The vorticity at which a superconducting ring nucleates in a uniform field

The linearized Ginzburg–Landau operator H = (−i∇ − A)² − 16r² acts on the continuum ring 1/2 < r < 1, with ψ = 0 at r = 1/2 and ∂ψ/∂r = 0 at r = 1. The field is B = 4, in the hole too, plus a line of 2/3 flux quanta at the centre, so A_φ = (2/3)/r + 2r. Which angular factor e^(imφ) has the lowest level E, and what is E?

Bounds are rounded outwards (lower ones down, upper ones up). Gaps come from the printed numbers.

The enclosed flux is Φ = 2/3 + 2r² quanta, and sector m has the potential (m − Φ)²/r² − 16r². Since 7/6 ≤ Φ ≤ 8/3, any m < 1 or m > 3 has a higher potential everywhere than the nearer of those two, and can't be lowest. Put r = 1/2 + ½x and call the radial function f(x). For f > 0 obeying the boundary conditions, a sector's lowest level lies within the range of Hf/f (Barta). When its numerator and denominator are expanded in x^j(1 − x)^(n − j), with n the larger degree, Hf/f is a weighted mean of the ratios of their coefficients. Numerical solutions suggest separating the sectors at −3.7.

m = 2: Hf = [−(36 + 72x + 36x²)f″ − (36 + 36x)f′ − (11 + 204x + 210x² + 108x³ + 27x⁴)f]/(9 + 18x + 9x²), with f′(1) = 0.
  f = x(12 − 6x + 6x² − 7x³ + 2x⁴), f′ = 12 − 12x + 18x² − 28x³ + 10x⁴,
  Hf/f = (−564 − 1734x + 2310x² − 391x³ − 1330x⁴ + 576x⁵ + 174x⁶ − 27x⁷ − 54x⁸)/(108 + 162x + 54x² − 9x³ − 54x⁴ − 27x⁵ + 18x⁶).
The ratios are −564/108 ≈ −5.22, −6246/1026 ≈ −6.09, −25620/4212 ≈ −6.08, −54529/9765 ≈ −5.58, −68805/13941 ≈ −4.94, −54728/12465 ≈ −4.39, −27544/6759 ≈ −4.08, −8016/2016 ≈ −3.98, −1040/252 ≈ −4.13, all below −3.7.

m = 1: Hf = [−(36 + 72x + 36x²)f″ − (36 + 36x)f′ − (35 + 132x + 174x² + 108x³ + 27x⁴)f]/(9 + 18x + 9x²).
  f = x(18 − 9x + 4x² − 3x³), f′ = 18 − 18x + 12x² − 12x³,
  Hf/f = (−198 − 1629x − 356x² + 927x³ + 186x⁴ + 333x⁵ + 216x⁶ + 81x⁷)/(162 + 243x + 36x² − 36x³ − 18x⁴ − 27x⁵).
The ratios are −198/162 ≈ −1.22, −3015/1377 ≈ −2.19, −14288/4896 ≈ −2.92, −32218/9459 ≈ −3.41, −39176/10728 ≈ −3.65, −25700/7110 ≈ −3.61, −7792/2520 ≈ −3.09, −440/360 ≈ −1.22, all above −3.7.

m = 3: Hf = [−(36 + 72x + 36x²)f″ − (36 + 36x)f′ + (85 − 276x − 246x² − 108x³ − 27x⁴)f]/(9 + 18x + 9x²).
  f = x(18 − 9x + 15x² − 25x³ + 19x⁴ − 9x⁵ + 2x⁶), f′ = 18 − 18x + 45x² − 100x³ + 95x⁴ − 54x⁵ + 14x⁶,
  Hf/f = (−414 − 1737x + 5991x² − 12655x³ + 6571x⁴ + 3876x⁵ − 3253x⁶ + 285x⁷ − 33x⁸ + 27x⁹ − 54x¹⁰)/(162 + 243x + 135x² − 36x³ − 144x⁴ + 36x⁵ + 27x⁶ − 45x⁷ + 18x⁸).
The ratios are −414/162 ≈ −2.56, −5877/1863 ≈ −3.15, −28272/9612 ≈ −2.94, −76939/29232 ≈ −2.63, −147114/57816 ≈ −2.54, −210147/77418 ≈ −2.71, −214665/70875 ≈ −3.03, −145564/43695 ≈ −3.33, −60540/17307 ≈ −3.50, −13820/3960 ≈ −3.49, −1396/396 ≈ −3.53, all above −3.7.

So the ground state has m = 2. Polynomials fitted to flatten Hf/f about the numerical energies, checked exactly, for it and for m = 3, which lies about 1.13 higher:
degree | E ≥ | E ≤ | m = 3 level ≥ | ≤ | E's gap/splitting | seconds
3 | −8 | 7 | −8 | 18 | 13 | 0.006
4 | −5.9 | −1.5 | −6.3 | 2.0 | 3.9 | 0.01
6 | −4.54 | −4.25 | −3.61 | −2.90 | 0.26 | 0.02
8 | −4.408 | −4.394 | −3.292 | −3.249 | 0.012 | 0.03
11 | −4.40115 | −4.40101 | −3.27124 | −3.27070 | 1.2e-4 | 0.04
15 | −4.40108339 | −4.40108315 | −3.2709734 | −3.2709722 | 2.1e-7 | 0.06

The candidate sectors' lowest levels are about −2.749 (m = 1), −4.401 (m = 2) and −3.271 (m = 3).

The lowest sector as B is scaled, with the flux line fixed:
factor | m | lower | upper
0.3 | 1 | −4.5586 | −4.5585
0.55 | 1 | −4.2507 | −4.2506
0.85 | 2 | −4.4395 | −4.4394
1 | 2 | −4.4011 | −4.4010
1.1 | 2 | −4.3006 | −4.3005
So E is lower at factor 0.85 than at 0.55, although the field is stronger.